Quantum Max Cut on a graph with 7 vertices and 11 edges

On 7 qubits, hᵢⱼ = (1 − SWAPᵢⱼ)/2 projects on a singlet. Bound the top eigenvalue λ of Σ hᵢⱼ over the 11 edges 1–2, 1–7, 2–3, 2–4, 2–6, 3–4, 3–7, 4–5, 4–7, 5–6, 6–7.

Bounds are rounded outwards (lower ones down, upper ones up). Percentages come from the printed bounds, and the share of λ that the matching achieves is rounded down.

Any state's score bounds λ from below. A maximum cut, {1,3,4,6} | {2,5,7}, misses 3–4, and scores 10/2 as a product state. Singlets on the matching 2–6, 3–7, 4–5 leave 1/4 on the other edges, and score 3 + 8/4 = 5.

From above, a star of d edges has Σh ≤ (d+1)/2, so the positive parts of 2⟨h⟩ − 1 form a fractional matching. Its dual, yᵢ + yⱼ ≥ 1 with y = 1/2 on every vertex, gives λ ≤ (11 + 3.5)/2 = 7.25.

Squares of Hermitian operators are nonnegative, and expand by h² = h and {hᵢⱼ, hᵢₖ} = (hᵢⱼ + hᵢₖ − hⱼₖ)/2. Images are under (2 7).
  (3 − 2(h₁₂ + h₁₇))² = 9 − 6(h₁₂ + h₁₇) − 2h₂₇, weight 3
  (9 − 5h₁₂ − 3(h₂₃ + h₂₄) − 4h₂₆)² = 81 − 40h₁₂ − 27(h₂₃ + h₂₄) − 34h₂₆ − 7.5(h₁₃ + h₁₄) − 10h₁₆ − 4.5h₃₄ − 6(h₃₆ + h₄₆), weight 4, 2 images
  (4 − 3h₄₅ − 2h₅₆)² = 16 − 12h₄₅ − 9h₅₆ − 3h₄₆, weight 15
  (2 − (h₂₆ + h₅₆ + h₆₇))² = 4 − 2(h₂₆ + h₅₆ + h₆₇) − 0.5(h₂₅ + h₂₇ + h₅₇), weight 22
  (3 − 2(h₂₃ + h₂₄ + h₃₄))² = 9 − 6(h₂₃ + h₂₄ + h₃₄), weight 12, 2 images
The weighted sum is ≥ 0, with constant 3×9 + 2×4×81 + 15×16 + 22×4 + 2×12×9 = 1219. Dropping non-edges, each coefficient of −h should reach 180:
  1–2, 1–7: 3×6 + 4×40 = 178, short by 2 each
  2–3, 3–7: 4×27 + 12×6 = 180
  2–4, 4–7: 4×27 + 12×6 = 180
  2–6, 6–7: 4×34 + 22×2 = 180
  3–4: 2×4×4.5 + 2×12×6 = 180
  4–5: 15×12 = 180
  5–6: 15×9 + 22×2 = 179, short by 1
Since h ≤ 1, λ ≤ (1219 + 5)/180 = 6.8.

Diagonalization certifies 6.43647 ≤ λ ≤ 6.43648. Measured from the lower end, the stars are 13% off and these squares 5.6%. At level k of a hierarchy, a semidefinite program finds the best sum of squares of degree-k polynomials in Paulis or swaps:
  Pauli level 1 (16 moments): λ ≤ 9.5001, 48% off
  swap level 1 (81 moments): λ ≤ 6.4550, 0.29% off
  Pauli level 2 (81 moments): λ ≤ 6.4386, 0.033% off
  swap level 2 (141 moments, 0.9 s): λ ≤ 6.43648, <0.001% off

Uncertified ⟨h⟩ at swap level 1 (in brackets, the top eigenstate), for one edge of each symmetry class: 0.67 (0.66) on 1–2, 0.57 (0.60) on 2–3, 0.56 (0.56) on 2–4, 0.61 (0.61) on 2–6, 0.16 (0.10) on 3–4, 0.79 (0.79) on 4–5, 0.68 (0.68) on 5–6. The relaxation puts 7.524 on the 21 pairs within {1…7}, where a total spin ≥ 1/2 allows (7 − 1)(7 + 3)/8 = 7.5. That constraint alone gives 6.4518, closing 17% of the gap.

Total spin 7/2 scores 0. For each lower total spin S, the top eigenvalue, and its bound from swap level 1 with ⟨hS²⟩ = S(S+1)⟨h⟩ imposed:
  S = 5/2, irrep [6,1], dimension 7 − 1 = 6: 3.179; bound 3.179
  S = 3/2, irrep [5,2], dimension 21 − 7 = 14: 5.335; bound 5.339
  S = 1/2, irrep [4,3], dimension 35 − 21 = 14: 6.436; bound 6.440
Only S = 1/2 has a bound reaching λ.

By the printed squares alone, the matching achieves 5/6.8 ≥ 73.5% of λ. With an integral matching the star formula would read (11 + 3)/2 = 7, and the squares prove that too.